Freezing one spin at a time: a lower bound for a 12-site piece of the triangular lattice in the Hubbard model

The sites, with one orbital each, lie on a triangular grid:

   1   2   3   4   5
 6       7       8   9
  10  11              12

The 15 nearest-neighbour bonds are 1–2–3–4–5, 8–9, 10–11, 1–6, 2–7, 3–7, 4–8, 5–8, 5–9, 6–10, 7–11 and 9–12. The Hamiltonian is H = −Σ tᵢⱼhᵢⱼ + U Σ nᵢ↑nᵢ↓, where hᵢⱼ = Σσ (c†ᵢσ cⱼσ + h.c.) hops along a bond. The hopping tᵢⱼ is 0.5 on 1–2 and 7–11, and 1 on the other bonds, with U = 4.

We bound E₀, the lowest energy of this finite lattice model with six electrons, from below using only 12×12 matrices.

Bounds are rounded outwards (lower ones down, upper ones up), unless marked “about”. Gaps and percentages come from the printed numbers.

The one-electron levels are −2.770, −2.142, −1.560, −0.753, −0.725, 0.215, 0.698, 1 (twice), 1.320, 1.725 and 1.991, so six free electrons close a shell below a gap of 0.807. Minimizing the one-body part and the interaction separately gives about −12.94. From above, the best determinant found, which breaks spin symmetry with |n↑ − n↓| up to 0.42, gives −9.908 and a Lanczos vector of spin 0 over 48,400 determinants gives E₀ ≤ −10.844, a correlation energy of 0.936.

Every multiplet has a state with three electrons of each spin. Write H = H↑ + H↓, where H↑ has the up spins' one-body terms and half of the interaction. The down electrons don't move in H↑ (a Falicov–Kimball model), so its minimum is found by freezing them on three sites, raising those by 2, and filling the lowest three levels. H↓ has the same minimum. There are 220 patterns, in 102 symmetry classes, and all were bounded in interval arithmetic in <0.01 s. These are the lowest eight and the highest two. A bond is cut if just one of its ends holds a frozen electron.

frozen on | equivalent patterns | bonds cut | moving electrons there | energy ≥
{1, 11, 12} | 1 | 5 | 0.10 | −6.0956
{1, 9, 12} | 2 | 4 | 0.11 | −6.0288
{1, 4, 12} | 2 | 6 | 0.13 | −6.0204
{1, 6, 12} | 2 | 3 | 0.08 | −6.0104
{1, 2, 12} | 2 | 4 | 0.15 | −5.9294
{1, 7, 12} | 2 | 6 | 0.16 | −5.9176
{1, 5, 12} | 4 | 6 | 0.18 | −5.8883
{1, 4, 11} | 1 | 7 | 0.17 | −5.8700
{2, 3, 6} | 2 | 6 | 0.37 | −5.1473
{3, 5, 8} | 1 | 7 | 0.44 | −5.1448

With {1, 11, 12} frozen, the filled levels are −2.743, −2.060 and −1.292, and the next is −0.366. Before rounding, the filled levels add up to the table's first energy, so E₀ ≥ 2×(−6.0956) = −12.1912. That closes 36% of the distance from −12.94 to the upper bound and leaves 144% of the correlation energy.

Nothing yet makes the frozen and the moving electrons share one density, as the two spins do at Sᶻ = 0 in any multiplet. Adding Σ wᵢ(nᵢ↑ − nᵢ↓) to H↑ and subtracting it from H↓ leaves H unchanged, and keeps the halves mirror images. A moving electron now pays wᵢ and a frozen one −wᵢ. The table gives mean densities per spin and site for the pattern above, each rounded on its own, and tuned values of w, with w₁ = 0.

equivalent sites | frozen | moving | trial state | w
1, 11 | 1 | 0.05 | 0.20 | 0
2, 7 | 0 | 0.30 | 0.29 | 0.28
3 | 0 | 0.36 | 0.33 | 0.37
4 | 0 | 0.22 | 0.22 | 0.22
5, 8 | 0 | 0.30 | 0.26 | 0.32
6, 10 | 0 | 0.46 | 0.30 | 0.26
9 | 0 | 0.22 | 0.26 | 0.26
12 | 1 | 0.01 | 0.08 | −0.02

lowest patterns now | bonds cut | filled levels' sum ≥ | Σw over the pattern | energy ≥
{6, 9, 12} | 4 | −5.0365 | 0.5 | −5.5365
{1, 5, 6} | 5 | −4.9549 | 0.58 | −5.5349
{1, 6, 9} | 5 | −5.0145 | 0.52 | −5.5345
{4, 5, 8} | 3 | −4.6744 | 0.86 | −5.5344
{3, 9, 12} | 5 | −4.9228 | 0.61 | −5.5328
{1, 4, 6} | 5 | −5.0497 | 0.48 | −5.5297

So E₀ ≥ 2×(−5.5365) = −11.0730, and the gap shrinks by 83%, to 24% of the correlation energy. For other U and electron numbers N the same steps give:

U | N | a lowest pattern at w = 0 | bonds cut | E₀ ≥ | with tuned w | E₀ ≤ (determinant)
−4 | 6 | {3, 5, 6} | 8 | −18.946 | −18.617 | −17.054
0.5 | 6 | {1, 11, 12} | 5 | −12.793 | −12.555 | −12.516
2 | 6 | {1, 11, 12} | 5 | −12.461 | −11.693 | −11.268
8 | 6 | {1, 11, 12} | 5 | −11.919 | −10.724 | −8.418
16 | 6 | {1, 11, 12} | 5 | −11.708 | −10.539 | −7.769
4 | 2 | {6} | 2 | −5.539 | −5.177 | −5.003
4 | 4 | {6, 10} | 2 | −9.759 | −8.903 | −8.315
4 | 8 | {2, 4, 9, 12} | 8 | −12.126 | −11.947 | −9.988
4 | 10 | {1, 5, 7, 8, 12} | 10 | −11.069 | −10.649 | −8.584
4 | 12 | {1, 3, 5, 7, 8, 10} | 12 | −8.189 | −7.670 | −5.384